The ground-state spin of Fe₄Ni₄ as a triple cubane

Sites 1, 2, 7, 8 are Fe³⁺ (s = 5/2); sites 3, 4, 5, 6 are Ni²⁺ (s = 1). H = Σ J Sᵢ·Sⱼ over 16 bonds (model values, cm⁻¹):
J = 40 on 1–3, 1–4, 2–3, 2–4, 5–7, 5–8, 6–7, 6–8
J = 30 on 1–2, 7–8
J = 20 on 3–4, 3–5, 3–6, 4–5, 4–6, 5–6
Without diagonalizing, which total spin from 0 to 14 has the least energy E(S)? M is the total Sᶻ.

Bounds are rounded outwards (lower ones down, upper ones up). Differences and the percentage come from the printed bounds.

Lieb–Mattis fails on the loop 1–2–3–1, with its 3 antiferromagnetic bonds. A best collinear state turns 3, 4, 7, 8 down and frustrates 1–2, 3–4, 5–6, 7–8, for an energy −1295 + 2×415 = −465 and |M| = 0.

S(A) sums the spins on the sites A, and a ⊗ b → c gives the sizes of two spins and of their sum. In a coupled state Sᵢ acts as gᵢS(A) (projection theorem), with g = 1 at first. Joining A to B adds the energy K times the product S(A)·S(B), where K = Σ J gᵢgⱼ over the bonds between them:
  Align S(3,4) to 2: g = 1/2, inner bonds 20×1 = 20.
  Align S(5,6) to 2: g = 1/2, inner bonds 20×1 = 20.
  S₇ with S₈, 5/2 ⊗ 5/2 → 2: product (6 − 8.75 − 8.75)/2 = −5.75, K = 30, energy −172.5; g scales by 1/2 and 1/2.
  S₁ with S₂, 5/2 ⊗ 5/2 → 2: product (6 − 8.75 − 8.75)/2 = −5.75, K = 30, energy −172.5; g scales by 1/2 and 1/2.
  S(3,4) with S(7,8), 2 ⊗ 2 → 4: product (20 − 6 − 6)/2 = 4, K = 0, energy 0; g scales by 1/2 and 1/2.
  S(1,2) with S(5,6), 2 ⊗ 2 → 4: product (20 − 6 − 6)/2 = 4, K = 0, energy 0; g scales by 1/2 and 1/2.
  S(1,2,5,6) with S(3,4,7,8), 4 ⊗ 4 → 0: product (0 − 20 − 20)/2 = −20, K = 8×40×(1/4)×(1/4) + 4×20×(1/4)×(1/4) = 25, energy −500.
So min E ≤ 2×20 − 2×172.5 − 500 = −805, with S = 0. A matrix-product state certifies E(0) ≤ −830.99. Any sector with a lower bound above that is out.

Split H − 60M into solvable pieces, whose minima add up to a lower bound. M′ is a piece's own M:
  −10 S₃·S₄ is least at 1 ⊗ 1 → 2: 10×(−1) = −10; likewise S₅·S₆
  15 S(1,2,3,4)² − 60M′ is least at spin 1: 15×2 − 60×1 = −30; likewise S(5,6,7,8)²
  10 S(3,4)·S(1,2,5,6) is least at 2 ⊗ 7 → 5: 10×(−16) = −160; likewise S(5,6)·S(3,4,7,8)
Bonds in several pieces get their full J: 30 + 10 = 40 on 1–3; 30 − 10 = 20 on 3–4; 2×10 = 20 on 3–5 (and bonds equivalent by symmetry). The pieces' fields total 60 on every site. Subtract the squares' s(s+1) terms, 645. The sum is −2×10 − 2×30 − 2×160 − 645 = −1045, so at M = S, E(S) ≥ −1045 + 60S. That reaches −830.99 at S ≈ 3.57, and excludes S ≥ 4.

A moment bound minimizes ⟨H⟩ requiring only ⟨O†O⟩ ≥ 0 for spin polynomials O of a given degree (at degree 3, scalars and vectors on connected sites), and that S² acts as S(S+1) in the moments used. Optimality adds two facts about a sector's lowest state: ⟨[H, Sᵢ·Sⱼ×Sₖ]⟩ = 0, and ⟨[O, [H, O]]⟩ ≥ 0 for O = Σ c Sᵢ·Sⱼ. Certified bounds on E(S) (costs are for S = 0), with a dash where one wasn't run:
S | multiplets | degree 1 (6 moments, <0.1 s) ≥ | degree 2 (53, <0.1 s) ≥ | + optimality (53, <0.1 s) ≥ | + degree 3 (196, 0.6 s) ≥ | trial ≤
0 | 330 | −1031.67 | −837.48 | −837.44 | −836.52 | −830.99
1 | 933 | −1017.83 | −824.87 | −824.73 | −822.59 | −820.81
2 | 1383 | −990.13 | −799.12 | – | – | –
3 | 1624 | −948.60 | −757.29 | – | – | –
The spins not listed are already excluded.

Degree 1 removes none; degree 2 removes S = 1, 2 and 3. E(0) is enclosed to 5.53 cm⁻¹ (0.67% of 830.99). So the ground state has S = 0, as the collinear state suggests. The lowest level of another spin lies between −822.59 + 830.99 = 8.4 and −820.81 + 836.52 = 15.71 cm⁻¹ higher.

Uncertified, symmetrized ⟨Sᵢ·Sⱼ⟩ at S = 0 in the last relaxation (trial state in brackets), for one bond of each symmetry class: −4.72 (−5.75) on 1–2, −1.63 (−1.41) on 1–3, 1.00 (1.00) on 3–4, −0.90 (−0.92) on 3–5.